Boundary terms in a cluster bound for the Hubbard model of poly(peri-naphthalene)

An infinite chain of C10H4 units is modelled by one π orbital on each of the sites A, B, C, D, E, F, G, L, M, O (carbon). Each cell's bonds, with the far end's cell offset in brackets, are of five types:
  α: A–B, C–D, G–L, M–O, with t = 2.4
  β: A–F, D–E, E–G, F–O, with t = 2.4
  γ: B–C, L–M, with t = 2.4
  δ: E–F, with t = 2.4
  ζ: D–A(1), G–O(1), with t = 2.2
Coordination numbers are 3 for A, D, E, F, G and O, and 2 for B, C, L and M.

  H = −Σ_bonds t T_ij + Σ_sites (U/2) q_i²,

with T_ij = Σ_σ (c†_iσ c_jσ + h.c.) and q_i = n_i − 1. Here U = 4. Energies are in eV. There is n = 1 electron per site, and e is the ground-state energy per site.

Take the cluster B0 C0 D0 E0 F0 A1, with sites numbered 1 to 6 in that order. Sites are named by position, so B1 is site B of cell 1. Which equalities between the means of equivalent operators raise its lower bound on e most, starting from equal weights?

Bounds are rounded outwards (lower ones down, upper ones up). Gaps and percentages come from the printed numbers.

Averaging a ground state over the lattice's symmetries keeps its energy and gives equivalent terms equal means. The equivalent sites are A ~ D ~ G ~ O, B ~ C ~ L ~ M and E ~ F. So if a cluster operator h has the same total coefficient, for each type of term, as one cell of H, then 10e = ⟨h⟩, which is at least the lowest level λ of h over all sectors of particle number and Sᶻ. Particle–hole symmetry makes a chemical potential unnecessary. A cluster's means refer to the lowest state of h, or to a mixture if there are several. The cluster has the bonds α 23, β 34, γ 12, δ 45, ζ 36. Equal weights give
  h = −9.6(T_23 + T_34) − 4.8 T_12 − 2.4 T_45 − 4.4 T_36 + 4(q_1² + q_2² + q_3² + q_6²) + 2(q_4² + q_5²),
and e ≥ −3.0883. The largest sector has 400 states. Some of the means that should agree are (uncertified)
  q_3² 0.451, q_6² 0.149;
  q_1² 0.309, q_2² 0.394;
  q_4² 0.429, q_5² 0.193.

Upper bounds come from trial states. Uncorrelated sites, filled at random so as to minimize just the on-site terms, have energy 0. A Hartree–Fock state with no appreciable local spins and about equal densities on equivalent sites gives e ≤ −2.4711. Matrix-product states of bond dimension 16, 40 and 100 give e ≤ −2.2596, −2.4649 and −2.5396. A gap is the distance from a lower bound to −2.5396, relative to the energy 2.5396 gained over the uncorrelated sites.

If operators O₁ and O₂ are equivalent in the lattice, a multiple of O₁ − O₂ may be added to h, and the best one forces ⟨O₁⟩ = ⟨O₂⟩. We write S_i for the spin at i, X_ij = Σ_σ (c†_iσ c_jσ + h.c.)(n_i,−σ − ½), Y_ij = Σ_σ (c†_iσ c_jσ + h.c.)(n_i,−σ − n_j,−σ)² and S_ij = ½ c†_i σ c_j + h.c. (σ being the Pauli matrices). For the five types of operator whose means disagree most, among simple ones on up to three orbitals, imposing just the most violated relation gives
  T_25 − T_14, with mean 0.415: e ≥ −3.0780;
  q_4² T_12 − q_5² T_12, with mean 0.392: e ≥ −3.0414;
  q_3² − q_6², with mean 0.302: e ≥ −3.0060;
  q_1² T_25 − q_2² T_14, with mean 0.270: e ≥ −3.0552;
  Y_25 − Y_14, with mean 0.245: e ≥ −3.0804.
Each step below makes such trials and keeps the best, reoptimizing all coefficients. An arrow is a translation, and ~ another symmetry.
step | O₁ | O₂ | their sites | ⟨O₁⟩, ⟨O₂⟩ before | both after | lower bound | its rise as a share of the starting gap
1 | q_3² | q_6² | D0 ~ A1 | 0.451, 0.149 | 0.416 | −3.0060 | 15%
2 | S_1·S_24 | S_2·S_15 | B0 C0 E0 ~ C0 B0 F0 | 0.262, 0.093 | 0.171 | −2.9942 | 2.2%
3 | q_4² | q_5² | E0 ~ F0 | 0.424, 0.336 | 0.413 | −2.9875 | 1.2%
4 | q_2² | q_1² | C0 ~ B0 | 0.391, 0.340 | 0.380 | −2.9823 | 0.9%
5 | T_25 | T_14 | C0 F0 ~ B0 E0 | −0.449, −0.483 | −0.465 | −2.9814 | 0.2%
6 | S_1·S_5 | S_2·S_4 | B0 F0 ~ C0 E0 | 0.027, 0.020 | 0.021 | −2.9810 | 0.1%
7 | X_42 | X_51 | E0 C0 ~ F0 B0 | 0.011, −0.003 | 0.009 | −2.9807 | 0.1%
8 | Y_14 | Y_25 | B0 E0 ~ C0 F0 | −0.245, −0.253 | −0.249 | −2.9806 | 0.02%

At step 2 the largest mismatch, 0.316 between T_25 and T_14, would have gained 0.0066, against 0.0118 for the one kept. Steps 2, 5, 6, 7 and 8 bring in operators that h did not contain. Rounded to three decimals, the final certificate adds to h
  2.909(q_3² − q_6²) − 1.065(S_1·S_24 − S_2·S_15) + 1.797(q_4² − q_5²) + 3.695(q_2² − q_1²) + 0.943(T_25 − T_14) + 1.362(S_1·S_5 − S_2·S_4) + 0.481(X_42 − X_51) + 0.27(Y_14 − Y_25).
With 0, 1, 2, … electrons the lowest levels are about 20.00, −1.12, −18.13, −23.74, −27.63, −29.03, −29.805, −29.03, −27.63, −23.74, −18.13, −1.12, 20.00. The proved minimum gives e ≥ −29.8054/10 ≥ −2.9806.

Optimizing the weights of H's terms imposes 3 relations and gives −2.9880. Whole families, with P_ij = c†_i↑ c†_i↓ c_j↓ c_j↑ + h.c. and R_kij = c†_k↑ c†_k↓ (c_i↓ c_j↑ + c_j↓ c_i↑) + h.c., add to that:
family | more relations | lower bound | share of that gap closed
+ T_ij | 1 | −2.9815 | 1.4%
+ q_k² T_ij | 4 | −2.9817 | 1.4%
+ R_kij | 2 | −2.9819 | 1.4%
+ S_k·S_ij | 2 | −2.9820 | 1.3%
+ Y_ij | 1 | −2.9823 | 1.3%
+ q_k T_ij | 2 | −2.9825 | 1.2%
+ q_k² S_i·S_j | 6 | −2.9831 | 1.1%
+ S_i·S_j | 2 | −2.9836 | 1.0%
+ P_ij | 2 | −2.9855 | 0.6%
+ q_i q_j | 2 | −2.9863 | 0.4%
+ X_ij | 2 | −2.9868 | 0.3%
+ the families on up to two orbitals together | 12 | −2.9805 | 1.7%
+ the families on up to three orbitals together | 28 | −2.9805 | 1.7%
The first eight families' largest mismatches at the optimized weights are T_25 −0.299 against T_14 −0.620; q_1² T_25 −0.132 against q_2² T_14 −0.262; R_215 −0.091 against R_124 −0.203; S_1·S_24 0.233 against S_2·S_15 0.122; Y_25 −0.156 against Y_14 −0.348; q_1 T_24 0.203 against q_2 T_15 0.091; q_1² S_2·S_5 −0.002 against q_2² S_1·S_4 −0.022; S_2·S_5 −0.021 against S_1·S_4 −0.062.
The family q_i² q_j², with two relations, gains next to nothing alone and has no row. The last row took 0.5 s from a warm start, and the eight chosen relations reach 99.9% of its gain over their starting point.

The gap 0.4409 of the best bound splits among the terms of H by the difference of their uncertified means:
term | coefficient per site | mean in the bound | in the best trial state | part of the gap
q_i² on A, D, G and O | 0.8 | 0.421 | 0.402 | −0.015
q_i² on B, C, L and M | 0.8 | 0.381 | 0.386 | 0.004
q_i² on E and F | 0.4 | 0.412 | 0.415 | 0.001
T_ij on α bonds | −0.96 | 1.054 | 1.258 | −0.196
T_ij on β bonds | −0.96 | 1.329 | 1.036 | 0.281
T_ij on γ bonds | −0.48 | 1.542 | 1.240 | 0.145
T_ij on δ bonds | −0.24 | 1.356 | 1.033 | 0.078
T_ij on ζ bonds | −0.44 | 0.986 | 0.661 | 0.143

Result: −2.9805 ≤ e ≤ −2.5396 eV, a gap of 17%. The lower bound comes from adding the families on up to two orbitals together, by a separate certificate that is not shown. The best mean-field energy found, −2.4711, is too high by 0.0685 to 0.5094.